Bounds on the charge dispersion of a superconducting island with Josephson energy −6 cos φ + 2 cos 3φ

A superconducting island has H = 4(n − g)² + V in units of its charging energy e²/2C, with V = −6 cos φ + 2 cos 3φ. The phase φ has period 2π, and n = −i d/dφ counts Cooper pairs, with no cut-off. The offset charge is g. V has local minima of −5.66 at φ ≈ ±0.785; a local minimum of 4.00 at φ = π; a local maximum of −4.00 at φ = 0; local maxima of 5.66 at φ ≈ ±2.36. Bound the charge dispersion, Δ, which is the ground energy at g = ½ minus that at g = 0.

Bounds, including derived ones, are rounded outwards (lower ones down, upper ones up). The relative width of Δ's interval comes from the printed numbers.

Gauging g away makes ψ periodic at g = 0 and antiperiodic at g = ½. Let E₀ be the lowest periodic level, and E₊ and E₋ the lowest even and odd antiperiodic ones, so that Δ = min(E₊, E₋) − E₀. In z = cos φ, V = 8z³ − 12z. Each of these states has the sign of a known function G, so μₜ = ∫zᵗ Gψ dφ are moments of a positive measure (Handy and Bessis). Write (H − E)Gh = GR, with primes for d/dz. Then ∫GRψ = 0 for h = zᵗ is their recursion, and their Hankel minors are nonnegative.
For E₀, with G = 1 and μ₀ = 1:
  R = (4z² − 4)h″ + 4zh′ + (8z³ − 12z − E)h
  8μₜ₊₃ − 12μₜ₊₁ + [4t² − E]μₜ − 4t(t − 1)μₜ₋₂ = 0
  μ₃ = 0.125E + 1.5μ₁
  μ₄ = −0.5μ₁ + 0.125Eμ₁ + 1.5μ₂
  μ₅ = (16 + 3E + 36μ₁ − 32μ₂ + 2Eμ₂)/16
  μ₂μ₄ − μ₃² = (−E² − 24Eμ₁ − 144μ₁² − 32μ₁μ₂ + 8Eμ₁μ₂ + 96μ₂²)/64 ≥ 0
For E₊, with G = cos(φ/2) and μ₀ = 1:
  R = (4z² − 4)h″ + (8z − 4)h′ + (8z³ − 12z + 1 − E)h
  8μₜ₊₃ − 12μₜ₊₁ + [(2t + 1)² − E]μₜ − 4tμₜ₋₁ − 4t(t − 1)μₜ₋₂ = 0
  μ₃ = −0.125 + 0.125E + 1.5μ₁
  μ₄ = 0.5 − 1.125μ₁ + 0.125Eμ₁ + 1.5μ₂
  μ₅ = (13 + 3E + 52μ₁ − 50μ₂ + 2Eμ₂)/16
  μ₂μ₄ − μ₃² = (−1 + 2E − E² + 24μ₁ − 24Eμ₁ + 32μ₂ − 144μ₁² − 72μ₁μ₂ + 8Eμ₁μ₂ + 96μ₂²)/64 ≥ 0
For E₋, with G = sin(φ/2) and μ₀ = 1:
  R = (4z² − 4)h″ + (8z + 4)h′ + (8z³ − 12z + 1 − E)h
  8μₜ₊₃ − 12μₜ₊₁ + [(2t + 1)² − E]μₜ + 4tμₜ₋₁ − 4t(t − 1)μₜ₋₂ = 0
  μ₃ = −0.125 + 0.125E + 1.5μ₁
  μ₄ = −0.5 − 1.125μ₁ + 0.125Eμ₁ + 1.5μ₂
  μ₅ = (13 + 3E + 20μ₁ − 50μ₂ + 2Eμ₂)/16
  μ₂μ₄ − μ₃² = (−1 + 2E − E² + 24μ₁ − 24Eμ₁ − 32μ₂ − 144μ₁² − 72μ₁μ₂ + 8Eμ₁μ₂ + 96μ₂²)/64 ≥ 0

An h with R > 0 contradicts this, and so excludes E. For G = 1 and E = −2.787,
  h = z⁷ + 1.6z⁶ − 5.5z⁵ − 25z⁴ − 27.2z³ + 55.66z² + 186.4z + 159.82
  h′ = 7z⁶ + 9.6z⁵ − 27.5z⁴ − 100z³ − 81.6z² + 111.32z + 186.4
  h″ = 42z⁵ + 48z⁴ − 110z³ − 300z² − 163.2z + 111.32
  R = 8z¹⁰ + 12.8z⁹ − 56z⁸ − 20.413z⁷ + 83.2592z⁶ + 11.9515z⁵ − 44.075z⁴ − 4.3664z³ + 8.88442z² + 0.0568z + 0.13834
R is positive for −1 < z < 1, with minimum 0.088 at z ≈ 0.697. As h > 0 too, the local energy E + R/h exceeds E, and E₀ > −2.787 (Barta).
For G = 1 and E = −2.783,
  h = −z⁷ − 1.6z⁶ + 5.5z⁵ + 25z⁴ + 27.1z³ − 55.6z² − 186.2z − 159.4
  h′ = −7z⁶ − 9.6z⁵ + 27.5z⁴ + 100z³ + 81.3z² − 111.2z − 186.2
  h″ = −42z⁵ − 48z⁴ + 110z³ + 300z² + 162.6z − 111.2
  R = −8z¹⁰ − 12.8z⁹ + 56z⁸ + 20.417z⁷ − 84.0528z⁶ − 11.4935z⁵ + 46.775z⁴ + 3.0193z³ − 9.9348z² − 0.5946z + 1.1898
R is positive for −1 < z < 1, with minimum 0.16 at z ≈ 0.911. Here h < 0, so the local energy E + R/h is below E, and E₀ < −2.783.
For G = cos(φ/2) and E = −2.734,
  h = z⁷ + 10z⁶ − 7z⁵ − 80z⁴ − 160z³ + 91z² + 683.5z + 927.24
  h′ = 7z⁶ + 60z⁵ − 35z⁴ − 320z³ − 480z² + 182z + 683.5
  h″ = 42z⁵ + 300z⁴ − 140z³ − 960z² − 960z + 182
  R = 8z¹⁰ + 80z⁹ − 68z⁸ − 532.266z⁷ + 493.34z⁶ + 413.862z⁵ − 370.72z⁴ − 111.52z³ + 81.794z² + 5.309z + 0.31416
R is positive for −1 < z < 1. Also h > 0, so E₊ > −2.734.
For G = cos(φ/2) and E = −2.73,
  h = −z⁷ − 5z⁶ + 4z⁵ + 44z⁴ + 86.4z³ − 49z² − 374z − 505.8
  h′ = −7z⁶ − 30z⁵ + 20z⁴ + 176z³ + 259.2z² − 98z − 374
  h″ = −42z⁵ − 150z⁴ + 80z³ + 528z² + 518.4z − 98
  R = −8z¹⁰ − 40z⁹ + 44z⁸ + 184.27z⁷ − 187.45z⁶ − 137.08z⁵ + 175.32z⁴ − 12.928z³ − 19.57z² + 0.98z + 1.366
R is positive for −1 < z < 1, with minimum 0.23 at z ≈ 0.903. Here h < 0, so the local energy E + R/h is below E, and E₊ < −2.73.
Together these prove 0.049 < E₊ − E₀ < 0.057. The table has the best bounds found as more moments are used, each with an exactly checked h. Diagonalization guides the search for E.

moments up to | E₀ | E₊ | E₋ | Δ | seconds
z⁴ | [−4.4, 0.1] | [−4.3, −1.3] | [−0.8, 6.1] | ≤ 3.1 | 0.1
z⁶ | [−3.4, −2.0] | [−2.91, −2.38] | [1.5, 3.2] | ≤ 1.02 | 0.06
z⁸ | [−2.818, −2.752] | [−2.755, −2.714] | [2.127, 2.157] | ≤ 0.104 | 0.08
z¹⁰ | [−2.7859, −2.7845] | [−2.73198, −2.73171] | [2.1448, 2.1479] | [0.05252, 0.05419] | 0.1
z¹² | [−2.785256, −2.785155] | [−2.731853, −2.731825] | [2.146466, 2.146551] | [0.053302, 0.053431] | 0.1
z¹⁶ | [−2.78520552, −2.78520550] | [−2.73184025, −2.73184024] | [2.14650423, 2.14650427] | [0.05336525, 0.05336528] | 0.2

The last interval for Δ has a width of 5.6×10⁻⁷ times its midpoint. At g = ½ the ground state is even about φ = 0 in this gauge, and the first excitation energy lies in [4.87834447, 4.87834452].

The same method gives Δ as the capacitance is scaled, with V and the unit of energy kept.

factor | Δ
0.5 | [0.41436, 0.41483]
1 | [0.05336525, 0.05336528]
2 | [0.00326169, 0.00326187]
3 | [0.000414677, 0.000414744]